Anharmonic zero-point energy of dichlorofluorophosphine

In dimensionless normal coordinates q ∈ ℝ⁶, without rotational and Coriolis terms, model dichlorofluorophosphine (SMILES FP(Cl)Cl) by H = Σωᵢ(pᵢ² + qᵢ²)/2 + V₃ + V₄ + 0.03Σqᵢ⁶, with pᵢ = −i∂ᵢ. In cm⁻¹, ω₁ = 824 (P–F stretch), ω₂ = 512 (P–Cl stretch), ω₃ = 488 (P–Cl stretch), ω₄ = 315 (bend), ω₅ = 257 (bend) and ω₆ = 188 (bend), and

V₃ = −49q₁³ + 14q₁²q₂ − 16q₁q₂q₄ − 24q₁q₃q₅ + 15q₁q₅² − 12(q₂³ + q₃²q₄) − 11q₂²q₄ − 8q₂²q₆ − 52q₂q₃² − 15(q₂q₃q₅ + q₄q₅²) − 4.4q₄³ + 8q₅²q₆ − 4.1q₆³,
V₄ = 3.9q₁⁴ − 1.6q₁²q₂² − 2.1q₁²q₃² − 3q₁²q₄² − 4.8q₁²q₅² + 0.26q₁²q₆² + 0.16q₂⁴ + 5q₂²q₃² − 0.31(q₂²q₄² + q₂²q₆²) − 0.25q₂²q₅² + 0.8q₃⁴ − 0.17q₃²q₄² − 1.2q₃²q₆² − 0.35q₄⁴ + 1.5q₄²q₅² + 0.34q₅⁴ + 0.36q₅²q₆² + 0.19q₆⁴.

These are the leading terms, rounded, of a fit to B3LYP/def2-TZVPP gradients, and the sextic wall is added by hand. Bound the lowest eigenvalue E. All claims are about this model, not about experiment.

Bounds, including any figure marked "at least", are rounded outwards (lower ones down, upper ones up), and the threshold for t is rounded up. Widths and percentages come from the printed numbers.

The wall is needed. Without it, the potential along q = t(0, 0, 0, 1, 0, 0) is 157.5t² − 4.4t³ − 0.35t⁴, negative beyond t = 15.9, so a wave packet moved out there has arbitrarily low energy.

The harmonic ground state has energy 1292, plus ¾(3.9 + 0.16 + 0.8 − 0.35 + 0.34 + 0.19) + ¼(−1.6 − 2.1 − 3 − 4.8 + 0.26 + 5 − 0.62 − 0.25 − 0.17 − 1.2 + 1.5 + 0.36) = 2.125 from V₄ and 0.3375 from the wall. So E ≤ 1294.4625. At second order, V₃'s mean slopes lower this by 66²/1648 + 37²/1024 + 25.6²/630 + 6.15²/376 = 5.121, and its three-quantum states by 1.597 (0.728 from q₁³). The result, 1287.745, is no bound.

For polynomials Wᵢ(q), ‖(∂ᵢ + Wᵢ)ψ‖² ≥ 0 says that pᵢ² ≥ ∂ᵢWᵢ − Wᵢ². So E ≥ L if the potential plus Σωᵢ(∂ᵢWᵢ − Wᵢ²)/2 − L is a sum of squares. A semidefinite program finds W and Gram matrices of sizes 50 and 34, which are then made exact and checked. The slack is the distance from L to the best upper bound, 1287.754, relative to the 6.71 by which the harmonic state lies above that.

terms in Wᵢ | coefficients | L | slack | time
linear | 24 | 887.4 | 5970% | 1.1 s
linear, and qᵢ², qᵢ³ | 34 | 1194.0 | 1400% | 1.2 s
any quadratic (without qᵢ³) | 92 | 1242.0 | 682% | 1.1 s
cubic in qᵢ and one other mode | 132 | 1270.8 | 253% | 1.3 s
any cubic | 268 | 1287.38 | 5.6% | 3.6 s

Ritz's method gives E ≤ 1289.35 with up to 2 quanta (28 states), 1287.760 with up to 4 quanta (210 states), 1287.755 with up to 6 quanta (924 states) and 1287.754 with up to 10 quanta (8008 states).

The last certificate's largest terms are

W₁ ≈ 0.998q₁ − 0.059q₁² − 0.055 − 0.015q₃q₅
W₂ ≈ 0.997q₂ − 0.047 − 0.033q₃² − 0.024q₂²
W₃ ≈ 0.999q₃ − 0.071q₂q₃ − 0.017q₁q₅ − 0.016q₃q₄
W₄ ≈ 0.996q₄ − 0.056 − 0.018q₅² − 0.014q₄²
W₅ ≈ 1.001q₅ − 0.035q₄q₅ + 0.026q₁q₅ + 0.023q₅q₆
W₆ ≈ 1.001q₆ − 0.022q₆² − 0.021 + 0.011q₅²

To first order, −49q₁³ calls for 3·(−49)/2472 = −0.059 as the coefficient of q₁² in W₁; the optimum has −0.059. The dual program is a relaxation: it minimizes the energy over moments of q that obey just these inequalities. The next table gives the fall in L when one Wᵢ alone is kept linear, and uncertified moments for linear W / cubic W / the best Ritz state.

mode | loss | ⟨q⟩ | ⟨q²⟩ | ⟨q⁴⟩
1 (824) | 92 | 0.062 / 0.081 / 0.080 | 0.904 / 0.514 / 0.513 | 44.53 / 0.73 / 0.80
2 (512) | 20 | 0.060 / 0.073 / 0.073 | 0.760 / 0.510 / 0.509 | 19.95 / 0.76 / 0.78
3 (488) | 11 | 0 | 0.801 / 0.505 / 0.504 | 32.30 / 0.73 / 0.76
4 (315) | 7.4 | 0.099 / 0.084 / 0.083 | 0.993 / 0.513 / 0.512 | 34.92 / 0.79 / 0.79
5 (257) | 0.49 | 0 | 0.803 / 0.502 / 0.502 | 34.29 / 0.76 / 0.75
6 (188) | 4.0 | 0.004 / 0.033 / 0.033 | 0.557 / 0.502 / 0.502 | 9.61 / 0.76 / 0.76

Of the first row's slack, the second row (one-mode terms) removes 77%, and the fourth (those and pairs of modes) 96%. For this model of dichlorofluorophosphine, 1287.38 ≤ E ≤ 1287.754, a width of 0.029% of E. The harmonic value 1292 is too high by at least 4.2, and the second-order one is not excluded. With the wall raised from 0.03, the same methods give [1287.90, 1288.47] (width 0.57) at 0.09 and [1289.4, 1290.9] (width 1.5) at 0.3.

Gaps and ratios use the printed bounds unless stated. Intermediate decimals and uncertified values are each rounded from full precision, but the second-order result uses the printed terms. The final lower bound is the row 'any cubic', and needs its whole certificate, not just the terms printed.